Two electrons on a 4-sphere, between two solvable couplings

Two electrons on the surface of a 4-sphere in ℝ⁵ have H = −½(∇₁² + ∇₂²) + V, with V = 26/r along the chord r, for unit radius. For a radius of 26 bohr the energy is E/676 hartree. E is the lowest level of symmetry ¹S, whose states are functions of r alone.

Bounds are rounded outwards (lower ones down, upper ones up), and λ's fraction of the way between the solvable couplings is rounded down. Relative errors come from the printed numbers.

Write the state as f(r) times the free state with orbital momenta 0 and 0. On f, H = K + V, and means ⟨…⟩ have the weight r³(4 − r²) on [0, 2]. Here Krᵏ = ¼k(k + 6) rᵏ − k(k + 2) rᵏ⁻². With V = λ/r and ε = E, f = Σcₖrᵏ needs k(k + 2)cₖ = λcₖ₋₁ + [¼(k − 2)(k + 4) − ε]cₖ₋₂, with c₀ = 1.

To end at degree 5 the series needs ε = 55/4, and then c₁ = (1/3)λ, c₂ = −55/32 + (1/24)λ², c₃ = −(61/160)λ + (1/360)λ³, c₄ = 715/1024 − (21/640)λ² + (1/8640)λ⁴, c₅ = (17239/179200)λ − (43/28800)λ³ + (1/302400)λ⁵ and c₆ = −3575/65536 + (39289/8601600)λ² − (37/921600)λ⁴ + (1/14515200)λ⁶. The largest zero of c₆, λ ≈ 20.83944, gives the nodeless ground state f ≈ 1 + 6.946r + 16.38r² + 17.19r³ + 8.277r⁴ + 1.489r⁵.

To end at degree 6 the series needs ε = 18, and then c₁ = (1/3)λ, c₂ = −9/4 + (1/24)λ², c₃ = −(23/45)λ + (1/360)λ³, c₄ = 21/16 − (197/4320)λ² + (1/8640)λ⁴, c₅ = (113/560)λ − (83/37800)λ³ + (1/302400)λ⁵, c₆ = −7/32 + (8567/725760)λ² − (59/907200)λ⁴ + (1/14515200)λ⁶ and c₇ = −(2411/141120)λ + (10957/32659200)λ³ − (41/32659200)λ⁵ + (1/914457600)λ⁷. The largest zero of c₇, λ ≈ 27.93966, gives likewise f ≈ 1 + 9.313r + 30.28r² + 46.30r³ + 36.24r⁴ + 14.05r⁵ + 2.137r⁶.

ε(λ) is concave, being a minimum of linear functions, and λ = 26 lies at least 0.72681 of the way from 20.83944 to 27.93966, so ε ≥ 55/4 + 0.72681 × 17/4 ≥ 16.8389. The two exact states, used as trial states, give the tangents 55/4 + 5.16056 × 0.605808 ≤ 16.8764 and 18 − 1.93966 × 0.592255 ≤ 16.8513, whose slopes are their means of 1/r.

At λ = 26 itself, take ε = 16.8, the best from a scan, and stop at degree 6, working with exact coefficients and rounding only for display:
f ≈ 1 + (26/3)r + (391/15)r² + 36.487r³ + 25.625r⁴ + 8.5588r⁵ + 1.0058r⁶
(K + V − 16.8)f ≈ 0.04699r⁵ + 1.207r⁶.
Both are positive, so Barta gives ε ≥ 16.8.
With 17.51 and degree 5:
f ≈ 1 + (26/3)r + 25.978r² + 35.923r³ + 24.293r⁴ + 7.0024r⁵
(K + V − 17.51)f ≈ −0.3759r⁴ − 26.33r⁵.
Their signs differ everywhere, so the mean energy is lower and ε ≤ 17.51.

⟨Krᵏ⟩ = 0 and ⟨r⟩ = 48/35 give ⟨r²⟩ = 2, ⟨r³⟩ = 64/21, ⟨r⁴⟩ = 24/5, ⟨r⁵⟩ = 256/33, ⟨r⁶⟩ = 64/5, ⟨r⁷⟩ = 3072/143 and ⟨r⁸⟩ = 256/7, and so on. So Barta's unrounded f has ⟨f²⟩ ≈ 211348, mean 16.8 + 0.04820758 and variance 0.0001334. The series ends at degree 7 with one change of sign at λ ≈ 24.05, where the second level is therefore at least 91/4, and it rises with λ, so Temple subtracts 0.0001334/(91/4 − 16.84820758).

Against the estimate ε ≈ 16.84818918 from 14 powers:
method | ε | relative error
chord | ≥ 16.8389 | 0.055%
series of degree 6 | ≥ 16.8 | 0.29%
Temple | ≥ 16.8481849 | 2.5×10⁻⁵%
better tangent | ≤ 16.8513 | 0.018%
series of degree 5 | ≤ 17.51 | 3.9%
mean of Barta's f | ≤ 16.848208 | 0.00011%
Hence 16.8481849 ≤ E ≤ 16.848208.